Which solvable potential comes closest to a sum of two powers?

In the continuum in three dimensions, H = −∇² + V(r) (ħ = 1, mass ½), with V(r) = r − 0.2/√r. With n radial nodes, bound the levels (n = 0, ℓ = 3), (n = 2, ℓ = 1), (n = 0, ℓ = 4) and (n = 0, ℓ = 6) by pointwise comparison with solvable potentials. Errors, in brackets, are relative to the kinetic energy.

Bounds are rounded outwards (lower ones down, upper ones up). Errors and the gap come from the printed numbers.

Let U be V plus the centrifugal term. If U − W ≥ c everywhere, min–max puts each level above c plus W's level, and U − W ≤ c puts it below. Each c is proved in interval arithmetic, for rounded parameters. Only some of the forms tried are listed. On each side the last is the best, leaving aside any that barely improves on a simpler one. Errors are measured from the middle of the node count's interval.

For n = 0, ℓ = 3, U = r − 0.2/√r + 12/r², and a validated node count gives 4.93891 < E < 4.93892, with a kinetic energy near 1.70.
- The Coulomb form, W = s(s − 1)/r² − b/r, has the level −b²/(2n + 2s)². With s = 4 and b = 10.2: W = 12/r² − 10.2/r and U − W ≥ 6.275, tightest at r ≈ 3.2. Adding −(10.2/8)² ≈ −1.626 gives E ≥ 4.64 (18%).
- The Pöschl–Teller form, W = α²s(s − 1)/sinh²(αr) − α²b(b + 1) sech²(αr), has the level −α²(b − s − 2n)² if b > s + 2n. With α = 0.17, s = 3.81 and b = 15.5: W = 0.30940629/sinh²(0.17r) − 7.391175 sech²(0.17r) and U − W ≥ 8.8794, tightest at r ≈ 2.2 and 4.0. Adding −(0.17·11.69)² ≈ −3.94936 gives E ≥ 4.9300 (0.52%).
- From below, the search found no gain from moving s away from 4 in the Coulomb form.
- The oscillator form, W = s(s − 1)/r² + b²r², has the level b(4n + 2s + 1). With s = 4 and b = 0.384: W = 12/r² + 0.147456r² and U − W ≤ 1.588, tightest at r ≈ 3.4. Adding 0.384·9 ≈ 3.456 gives E ≤ 5.05 (6.5%).
- The trigonometric Rosen–Morse form, W = s(s − 1)α²/sin²(αr) − bα cot(αr), has the level −b²/(2n + 2s)² + α²(n + s)² inside a wall at π/α. With α = 0.3, s = 5.12 and b = 11: W = 1.898496/sin²(0.3r) − 3.3 cot(0.3r) and U − W ≤ 3.7503, tightest at r ≈ 2.4 and 4.2. Adding 1.536² − (11/10.24)² ≈ 1.2054 gives E ≤ 4.956 (1.0%).
- From above, the search found no gain from moving s away from 4 in the oscillator form.
The gap is 1.5%. This is how far the two best curves lie from U:
r | 1.8 | 2.5 | 3.3 | 4.2 | 5.3
probability inside r | 2% | 16% | 50% | 84% | 98%
Pöschl–Teller, below | 0.0122 | 0.0025 | 0.0046 | 0.0020 | 0.0619
trigonometric Rosen–Morse, above | 0.0726 | 0.0005 | 0.0089 | 0.0020 | 0.0726

For n = 2, ℓ = 1, U = r − 0.2/√r + 2/r², and a validated node count gives 6.0961 < E < 6.0962, with a kinetic energy near 2.09.
- Coulomb, with s = 2 and b = 10.2: W = 2/r² − 10.2/r and U − W ≥ 6.275, tightest at r ≈ 3.2. Adding −(10.2/8)² ≈ −1.626 gives E ≥ 4.64 (70%).
- Pöschl–Teller, with α = 0.17, s = 1.87 and b = 16.5: W = 0.04701741/sinh²(0.17r) − 8.344875 sech²(0.17r) and U − W ≥ 9.2927, tightest at r ≈ 1.1 and 5.2. Adding −(0.17·10.63)² ≈ −3.2656 gives E ≥ 6.027 (3.3%).
- Oscillator, with s = 2 and b = 0.341: W = 2/r² + 0.116281r² and U − W ≤ 2.054, tightest at r ≈ 4.4. Adding 0.341·13 ≈ 4.433 gives E ≤ 6.49 (19%).
- Trigonometric Rosen–Morse, with α = 0.33, s = 3.04 and b = 7.91: W = 0.67535424/sin²(0.33r) − 2.6103 cot(0.33r) and U − W ≤ 4.118, tightest at r ≈ 1.3 and 5.3. Adding 1.6632² − (7.91/10.08)² ≈ 2.150 gives E ≤ 6.27 (8.3%).

For n = 0, ℓ = 4, U = r − 0.2/√r + 20/r², and a validated node count gives 5.69039 < E < 5.69040, with a kinetic energy near 1.95.
- Coulomb, with s = 5 and b = 13.6: W = 20/r² − 13.6/r and U − W ≥ 7.271, tightest at r ≈ 3.7. Adding −(13.6/10)² ≈ −1.850 gives E ≥ 5.42 (14%).
- Pöschl–Teller, with α = 0.14, s = 4.72 and b = 20.8: W = 0.34414464/sinh²(0.14r) − 8.887424 sech²(0.14r) and U − W ≥ 10.75189, tightest at r ≈ 4.6. Adding −(0.14·16.08)² ≈ −5.06790 gives E ≥ 5.6839 (0.33%).
- Oscillator, with s = 5 and b = 0.358: W = 20/r² + 0.128164r² and U − W ≤ 1.8497, tightest at r ≈ 4.0. Adding 0.358·11 ≈ 3.9380 gives E ≤ 5.788 (5.0%).
- Trigonometric Rosen–Morse, with α = 0.26, s = 6.36 and b = 14.6: W = 2.30445696/sin²(0.26r) − 3.796 cot(0.26r) and U − W ≤ 4.2855, tightest at r ≈ 2.9 and 4.7. Adding 1.6536² − (14.6/12.72)² ≈ 1.4170 gives E ≤ 5.703 (0.65%).

For n = 0, ℓ = 6, U = r − 0.2/√r + 42/r², and a validated node count gives 7.06286 < E < 7.06287, with a kinetic energy near 2.40.
- Coulomb, with s = 7 and b = 21.5: W = 42/r² − 21.5/r and U − W ≥ 9.18, tightest at r ≈ 4.6. Adding −(21.5/14)² ≈ −2.358 gives E ≥ 6.82 (10%).
- Pöschl–Teller, with α = 0.11, s = 6.6 and b = 30: W = 0.447216/sinh²(0.11r) − 11.253 sech²(0.11r) and U − W ≥ 13.6838, tightest at r ≈ 5.8. Adding −(0.11·23.4)² ≈ −6.62548 gives E ≥ 7.0583 (0.19%).
- Oscillator, with s = 7 and b = 0.326: W = 42/r² + 0.106276r² and U − W ≤ 2.2604, tightest at r ≈ 4.7. Adding 0.326·15 ≈ 4.8900 gives E ≤ 7.151 (3.7%).
- Trigonometric Rosen–Morse, with α = 0.21, s = 8.82 and b = 22.3: W = 3.04168284/sin²(0.21r) − 4.683 cot(0.21r) and U − W ≤ 5.23905, tightest at r ≈ 3.7. Adding 1.8522² − (22.3/17.64)² ≈ 1.83251 gives E ≤ 7.0716 (0.36%).

By these comparisons, the step from (n = 0, ℓ = 4) up to (n = 2, ℓ = 1) is between 0.32 and 0.59, which proves their order.